Completing the square for a Morse-like well

(a) A particle on the line has H = −d²/dx² + V with V = (1/2)e^(−3x) − 6e^(−x) (ħ²/2m = 1). E₀ is its lowest energy. Bound E₀ from below by factorizing H, and from above by a trial state.
(b) As in (a), with V = 2e^(−3x) − 6e^(−x).
(c) As in (a), with V = 9e^(−3x) − 6e^(−x).

Bounds are rounded outwards (lower ones down, upper ones up). Gaps, and the percentages by which bounds miss, come from the rounded numbers as printed.

(a) Put y = e^(−x) > 0, so that y′ = −y and V = y³/2 − 6y.

For real W(x), integrating ‖ψ′ + Wψ‖² by parts gives H = A†A + U, with A = d/dx + W and U = V + W′ − W². As A†A ≥ 0, E₀ ≥ inf U, and a number lies under U if the difference can be written with no negative term.

With W = ay, U = y³/2 − a²y² − (a + 6)y, and inf U is largest near a = −0.250. For W = −y/2,
  W′ = y/2 and W² = y²/4
  U = y³/2 − y²/4 − 11y/2
  U + 65/8 = y³/2 − y²/4 − 11y/2 + 65/8 = (y − 2)²(y/2 + 5/4) + (1/2)(y − 5/2)² ≥ 0
so E₀ ≥ −65/8 = −8.125.

With W = by + a, U = y³/2 − b²y² − (2ab + b + 6)y − a², and inf U is largest near a = 2.33 and b = −1.41. For W = 7/3 − 4y/3,
  W′ = 4y/3 and W² = 16y²/9 − 56y/9 + 49/9
  U = y³/2 − 16y²/9 + 14y/9 − 49/9
  U + 11/2 = y³/2 − 16y²/9 + 14y/9 + 1/18 = (1/2)y(y − 9/5)² + (1/45)(y − 29/20)² + 53/6000 ≥ 0
so E₀ ≥ −11/2 = −5.5.

Upper bound. The mean energy of any trial state is at least E₀. Take ψ = φ = y^(8/3) e^(−5y/3), so that ψ′/φ = 5y/3 − 8/3. Averaging over the normalized φ², ⟨yⁿ⁺¹⟩/⟨yⁿ⟩ = (3n + 16)/10, so ⟨y⟩ = 8/5, ⟨y²⟩ = 76/25 and ⟨y³⟩ = 836/125. Then
  kinetic = ⟨25y²/9 − 80y/9 + 64/9⟩ = 76/9 − 128/9 + 64/9 = 4/3
  potential = ⟨y³/2 − 6y⟩ = 418/125 − 48/5 = −782/125
and E₀ ≤ 4/3 − 782/125 = −1846/375 < −4.922.

So −5.500 ≤ E₀ ≤ −4.922, a gap of 19% of the zero-point energy (3.06). Numerically (uncertified) E₀ ≈ −4.9372. On the same scale the lower bounds −8.125 and −5.500 miss it by 104% and 18%, and the upper by 0.50%. In the numerical state, and for the last W, ⟨A†A⟩ makes up 23% of E₀ + 11/2 and ⟨U + 11/2⟩ the other 77%.

(b) Put y = e^(−x) > 0, so that y′ = −y and V = 2y³ − 6y.

With W = ay, U = 2y³ − a²y² − (a + 6)y, and inf U is largest near a = −0.500. For W = −y/2,
  W′ = y/2 and W² = y²/4
  U = 2y³ − y²/4 − 11y/2
  U + 15/4 = 2y³ − y²/4 − 11y/2 + 15/4 = (y − 1)²(2y + 15/4) ≥ 0
so E₀ ≥ −15/4 = −3.75.

With W = by + a, U = 2y³ − b²y² − (2ab + b + 6)y − a², and inf U is largest near a = 1.50 and b = −2.00. For W = 3/2 − 2y,
  W′ = 2y and W² = 4y² − 6y + 9/4
  U = 2y³ − 4y² + 2y − 9/4
  U + 9/4 = 2y³ − 4y² + 2y = 2y(y − 1)² ≥ 0
so E₀ ≥ −9/4 = −2.25.

Upper bound. Take ψ = φ = y^(5/3) e^(−7y/3), so that ψ′/φ = 7y/3 − 5/3. Averaging over the normalized φ², ⟨yⁿ⁺¹⟩/⟨yⁿ⟩ = (3n + 10)/14, so ⟨y⟩ = 5/7, ⟨y²⟩ = 65/98 and ⟨y³⟩ = 260/343. Then
  kinetic = ⟨49y²/9 − 70y/9 + 25/9⟩ = 65/18 − 50/9 + 25/9 = 5/6
  potential = ⟨2y³ − 6y⟩ = 520/343 − 30/7 = −950/343
and E₀ ≤ 5/6 − 950/343 = −3985/2058 < −1.936.

A more flexible state does better. Take ψ = (1 + 2y)φ with φ = y^(4/3) e^(−8y/3), so that ψ′/φ = 16y²/3 − 2y − 4/3. Averaging over the normalized φ², ⟨yⁿ⁺¹⟩/⟨yⁿ⟩ = (3n + 8)/16, so ⟨y⟩ = 1/2, ⟨y²⟩ = 11/32, ⟨y³⟩ = 77/256, ⟨y⁴⟩ = 1309/4096 and ⟨y⁵⟩ = 6545/16384. Then
  norm = ⟨4y² + 4y + 1⟩ = 11/8 + 2 + 1 = 35/8
  kinetic = ⟨256y⁴/9 − 64y³/3 − 92y²/9 + 16y/3 + 16/9⟩ = 1309/144 − 77/12 − 253/72 + 8/3 + 16/9 = 173/48
  potential = ⟨8y⁵ + 8y⁴ − 22y³ − 24y² − 6y⟩ = 6545/2048 + 1309/512 − 847/128 − 33/4 − 3 = −24811/2048
and E₀ ≤ (173/48 − 24811/2048)/(35/8) < −1.945.

So −2.250 ≤ E₀ ≤ −1.945, a gap of 16% of the binding energy. Numerically (uncertified) E₀ ≈ −1.9485. On the same scale the lower bounds −3.750 and −2.250 miss it by 92% and 15%, and the upper bounds −1.936 and −1.945 by 0.64% and 0.18%. In the numerical state, and for the last W, ⟨A†A⟩ makes up 13% of E₀ + 9/4 and ⟨U + 9/4⟩ the other 87%.

(c) Put y = e^(−x) > 0, so that y′ = −y and V = 9y³ − 6y.

With W = ay, U = 9y³ − a²y² − (a + 6)y, and inf U is largest near a = −1.06. For W = −y,
  W′ = y and W² = y²
  U = 9y³ − y² − 5y
  U + 5/3 = 9y³ − y² − 5y + 5/3 = 9y(y − 1/2)² + 8(y − 29/64)² + 37/1536 ≥ 0
so E₀ ≥ −5/3 > −1.6667.

With W = by + a, U = 9y³ − b²y² − (2ab + b + 6)y − a², and inf U is largest near a = 0.873 and b = −2.91. For W = 7/8 − 3y,
  W′ = 3y and W² = 9y² − 21y/4 + 49/64
  U = 9y³ − 9y² + 9y/4 − 49/64
  U + 49/64 = 9y³ − 9y² + 9y/4 = 9y(y − 1/2)² ≥ 0
so E₀ ≥ −49/64 > −0.7657.

Upper bound. Take ψ = φ = y e^(−15y/4), so that ψ′/φ = 15y/4 − 1. Averaging over the normalized φ², ⟨yⁿ⁺¹⟩/⟨yⁿ⟩ = 2(n + 2)/15, so ⟨y⟩ = 4/15, ⟨y²⟩ = 8/75 and ⟨y³⟩ = 64/1125. Then
  kinetic = ⟨225y²/16 − 15y/2 + 1⟩ = 3/2 − 2 + 1 = 1/2
  potential = ⟨9y³ − 6y⟩ = 64/125 − 8/5 = −136/125
and E₀ ≤ 1/2 − 136/125 = −147/250 = −0.588.

A more flexible state does better. Take ψ = (1 + 3y)φ with φ = y^(7/10) e^(−21y/5), so that ψ′/φ = 63y²/5 − 9y/10 − 7/10. Averaging over the normalized φ², ⟨yⁿ⁺¹⟩/⟨yⁿ⟩ = (5n + 7)/42, so ⟨y⟩ = 1/6, ⟨y²⟩ = 1/21, ⟨y³⟩ = 17/882, ⟨y⁴⟩ = 187/18522 and ⟨y⁵⟩ = 187/28812. Then
  norm = ⟨9y² + 6y + 1⟩ = 3/7 + 1 + 1 = 17/7
  kinetic = ⟨3969y⁴/25 − 567y³/25 − 1683y²/100 + 63y/50 + 49/100⟩ = 561/350 − 153/350 − 561/700 + 21/100 + 49/100 = 149/140
  potential = ⟨81y⁵ + 54y⁴ − 45y³ − 36y² − 6y⟩ = 5049/9604 + 187/343 − 85/98 − 12/7 − 1 = −24113/9604
and E₀ ≤ (149/140 − 24113/9604)/(17/7) < −0.5955.

So −0.7657 ≤ E₀ ≤ −0.5955, a gap of 29% of the binding energy. Numerically (uncertified) E₀ ≈ −0.59684. On the same scale the lower bounds −1.6667 and −0.7657 miss it by 179% and 28%, and the upper bounds −0.5880 and −0.5955 by 1.5% and 0.22%. In the numerical state, and for the last W, ⟨A†A⟩ makes up 12% of E₀ + 49/64 and ⟨U + 49/64⟩ the other 88%.